One electron on the bare nuclei of C₆H₆O (SMILES C=Cc1ccoc1)

The 13 nuclei of C₆H₆O are fixed by this idealized Z-matrix, in bohr and degrees:
C1
C2 C1 2.55
C3 C2 2.7 C1 126
C4 C3 2.7 C2 130 C1 0
C5 C4 2.6 C3 106 C2 180
O6 C5 2.55 C4 111 C3 0
C7 O6 2.55 C5 107 C4 0
H8 C1 2.05 C2 120 C3 180
H9 C1 2.05 C2 123 C3 0
H10 C2 2.05 C1 117 H8 0
H11 C4 2.05 C3 128 C2 0
H12 C5 2.05 C4 134 C3 180
H13 C7 2.05 C3 134 C2 0
One nonrelativistic electron in ℝ³ has H = −½Δ − Σ Zᵢ/rᵢ in atomic units. We enclose the deepest levels of this ion, C₆H₆O⁴⁹⁺.

Bounds are rounded outwards (lower ones down, upper ones up). Percentages come from the printed numbers.

Near a nucleus Z, the other 12 attract by Φ + U₁ + U₂ + …, where the multipole Uₗ has the angular mean square (Mₗrˡ)²/(2l+1), so M₁ is the field. Its 1s level should be near e = −Z²/2 − Φ. Distances are shown rounded, but all sums use them unrounded.
C1: Φ = 6/2.55 + 6/4.68 + 6/5.93 + 6/8.38 + 8/8.93 + 6/7.09 + 2×1/2.05 + 1/3.93 + 1/5.86 + 1/10.2 + 1/8.18 ≈ 8.725, so e ≈ −26.725. The fields, 0.92 from C2, 0.27 from C3, 0.24 from H8, 0.24 from H9 and 8 more, combine to M₁ = 1.42; M₂ = 0.463 and M₃ = 0.210.
C2: Φ = 6/2.55 + 6/2.7 + 6/4.89 + 6/6.89 + 8/6.85 + 6/4.72 + 1/3.99 + 1/4.05 + 1/2.05 + 1/5.72 + 1/8.89 + 1/5.64 ≈ 10.561, so e ≈ −28.561. The fields, 0.92 from C1, 0.82 from C3, 0.27 from C7, 0.25 from C4 and 8 more, combine to M₁ = 1.09; M₂ = 0.580 and M₃ = 0.255.
C3: Φ = 6/4.68 + 2×6/2.7 + 6/4.23 + 8/4.26 + 6/2.63 + 1/6.51 + 1/5.27 + 1/4.06 + 1/4.28 + 1/6.27 + 1/4.31 ≈ 12.521, so e ≈ −30.521. The fields, 0.87 from C7, 0.82 from C2, 0.82 from C4, 0.44 from O6 and 8 more, combine to M₁ = 0.649; M₂ = 0.679 and M₃ = 0.252.
C4: Φ = 6/5.93 + 6/4.89 + 6/2.7 + 6/2.6 + 8/4.24 + 6/4.23 + 1/7.98 + 1/5.54 + 1/6.63 + 1/2.05 + 1/4.29 + 1/6.26 ≈ 11.409, so e ≈ −29.409. The fields, 0.89 from C5, 0.82 from C3, 0.44 from O6, 0.34 from C7 and 8 more, combine to M₁ = 1.61; M₂ = 0.529 and M₃ = 0.224.
C5: Φ = 6/8.38 + 6/6.89 + 6/4.23 + 6/2.6 + 8/2.55 + 6/4.10 + 1/10.4 + 1/8.13 + 1/8.25 + 1/4.15 + 1/2.05 + 1/5.98 ≈ 11.150, so e ≈ −29.150. The fields, 1.2 from O6, 0.89 from C4, 0.36 from C7, 0.33 from C3 and 8 more, combine to M₁ = 1.88; M₂ = 0.584 and M₃ = 0.292.
O6: Φ = 6/8.93 + 6/6.85 + 6/4.26 + 6/4.24 + 2×6/2.55 + 1/10.8 + 1/9.26 + 1/7.61 + 1/6.21 + 2×1/3.89 ≈ 10.082, so e ≈ −42.082. The fields, 0.92 from C5, 0.92 from C7, 0.33 from C4, 0.33 from C3 and 8 more, combine to M₁ = 1.99; M₂ = 0.482 and M₃ = 0.235.
C7: Φ = 6/7.09 + 6/4.72 + 6/2.63 + 6/4.23 + 6/4.10 + 8/2.55 + 1/8.71 + 1/7.89 + 1/5.14 + 1/6.23 + 1/5.98 + 1/2.05 ≈ 11.674, so e ≈ −29.674. The fields, 1.2 from O6, 0.87 from C3, 0.36 from C5, 0.34 from C4 and 8 more, combine to M₁ = 1.73; M₂ = 0.609 and M₃ = 0.291.

Cutting space into disjoint balls and their exterior, with Neumann conditions, lowers every level. For a nucleus alone in a ball of radius d, the slopes of hydrogen's regular s and p solutions at Zd give floors, in units of Z²: O (d = 0.7) has its first two levels above −0.503×64 and −0.181×64; C (d = 0.9) has its first two levels above −0.504×36 and −0.183×36; H (d = 0.6) has no level under −2.557. In O6's ball the others attract by at most Σ Z/(distance − 0.7) ≈ 6/8.23 + 6/6.15 + 6/3.56 + 6/3.54 + 2×6/1.85 + 1/10.1 + 1/8.56 + 1/6.91 + 1/5.51 + 2×1/3.19, which rounds up to 12.8. The exterior's potential is harmonic, so it is lowest on some ball's surface. For each ball, here are that attraction, the floors under its first two levels, and the floor under the potential on its surface.
ball | others | first | second | surface
C1 | 11.7 | −29.9 | −18.3 | −18.4
C2 | 14.5 | −32.7 | −21.1 | −21.2
C3 | 17.5 | −35.7 | −24.1 | −24.2
C4, C5 | 15.7 | −33.9 | −22.3 | −22.4
O6 | 12.8 | −45.0 | −24.4 | −24.3
C7 | 16.4 | −34.6 | −23.0 | −23.1
H11 (the worst H) | 13.2 | −15.8 | – | −14.9
So at most 7 levels lie under ρ = −24.4, set by O6's second level, and the ground energy is at least −45, against −1250 for the united atom.

With that count, Temple's lower bound lies about σ²/(−24.4 − e) under the energy of a trial function with variance σ². A plain 1s has σ² ≈ M₁²/Z² + 9M₂²/2Z⁴ + 45M₃²/Z⁶. The factor 1 + Σ Uₗ(1/(lZ²) + r/((l+1)Z)), over l ≤ L, cancels those multipoles and gains about 9M₁²/4Z⁴ + 15M₂²/2Z⁶ + 525M₃²/8Z⁸.
C1: σ² ≈ 1.42²/36 + 0.463²/288 + 0.210²/1037 ≈ 0.057, and with every remainder bounded it is at most 0.058, costing 0.058/2.33 = 0.025. Polarizing gains 0.0035 + 3.4×10⁻⁵ + 1.7×10⁻⁶, and leaves σ² ≤ 0.0013, 0.00020, 0.00014 for L = 1, 2, 3.
C2: σ² ≈ 1.09²/36 + 0.580²/288 + 0.255²/1037 ≈ 0.034, and with every remainder bounded it is at most 0.035, costing 0.035/4.16 = 0.0084. Polarizing gains 0.0021 + 5.4×10⁻⁵ + 2.5×10⁻⁶, and leaves σ² ≤ 0.0014, 0.00014, 5.3×10⁻⁵ for L = 1, 2, 3.
C3: σ² ≈ 0.649²/36 + 0.679²/288 + 0.252²/1037 ≈ 0.013, and with every remainder bounded it is at most 0.014, costing 0.014/6.12 = 0.0023. Polarizing gains 0.00073 + 7.4×10⁻⁵ + 2.5×10⁻⁶, and leaves σ² ≤ 0.0018, 8.1×10⁻⁵, 1.6×10⁻⁵ for L = 1, 2, 3.
C4: σ² ≈ 1.61²/36 + 0.529²/288 + 0.224²/1037 ≈ 0.073, and with every remainder bounded it is at most 0.074, costing 0.074/5.01 = 0.015. Polarizing gains 0.0045 + 4.5×10⁻⁵ + 2.0×10⁻⁶, and leaves σ² ≤ 0.0015, 0.00025, 0.00018 for L = 1, 2, 3.
C5: σ² ≈ 1.88²/36 + 0.584²/288 + 0.292²/1037 ≈ 0.099, and with every remainder bounded it is at most 0.100, costing 0.100/4.75 = 0.021. Polarizing gains 0.0061 + 5.5×10⁻⁵ + 3.3×10⁻⁶, and leaves σ² ≤ 0.0020, 0.00045, 0.00034 for L = 1, 2, 3.
O6: σ² ≈ 1.99²/64 + 0.482²/910 + 0.235²/5825 ≈ 0.062, and with every remainder bounded it is at most 0.063, costing 0.063/17.7 = 0.0036. Polarizing gains 0.0022 + 6.6×10⁻⁶ + 2.2×10⁻⁷, and leaves σ² ≤ 0.00035, 4.8×10⁻⁵, 3.6×10⁻⁵ for L = 1, 2, 3.
C7: σ² ≈ 1.73²/36 + 0.609²/288 + 0.291²/1037 ≈ 0.085, and with every remainder bounded it is at most 0.085, costing 0.085/5.27 = 0.016. Polarizing gains 0.0052 + 6.0×10⁻⁵ + 3.3×10⁻⁶, and leaves σ² ≤ 0.0020, 0.00036, 0.00025 for L = 1, 2, 3.

Lehmann's method treats the 7 functions together: if (H−λ)(H−ρ) is negative on the span of m of them, m levels lie between λ and ρ. Terms between sites are bounded by Cauchy–Schwarz. This and Ritz's upper bounds take 1.0 s of interval arithmetic. The table has each level's enclosure without polarization, its widths before rounding as L grows, and the best enclosure.
level | near | L=0 | widths at L=1, 2, 3 | best | width/Φ
1 | O6 | [−42.0852, −42.0816] | 2×10⁻⁵, 2×10⁻⁶, 2×10⁻⁶ | [−42.083813, −42.083810] | 3×10⁻⁵%
2 | C3 | [−30.5230, −30.5207] | 0.0003, 1×10⁻⁵, 3×10⁻⁶ | [−30.521539, −30.521535] | 3×10⁻⁵%
3 | C7 | [−29.690, −29.673] | 0.0004, 6×10⁻⁵, 4×10⁻⁵ | [−29.67895, −29.67890] | 0.0004%
4 | C4 | [−29.424, −29.408] | 0.0003, 5×10⁻⁵, 4×10⁻⁵ | [−29.41326, −29.41321] | 0.0004%
5 | C5 | [−29.172, −29.150] | 0.0004, 9×10⁻⁵, 7×10⁻⁵ | [−29.15629, −29.15621] | 0.0007%
6 | C2 | [−28.5690, −28.5606] | 0.0003, 3×10⁻⁵, 1×10⁻⁵ | [−28.56279, −28.56277] | 0.0002%
7 | C1 | [−26.750, −26.725] | 0.0005, 8×10⁻⁵, 5×10⁻⁵ | [−26.72885, −26.72878] | 0.0008%

The C levels spread over at least 3.79, from C3 up to C1. To more digits C5's e is in [−29.1500101, −29.1500100], so level 5 lies between 0.00619 and 0.00628 below it. The balls' −45 was 6.9% too low.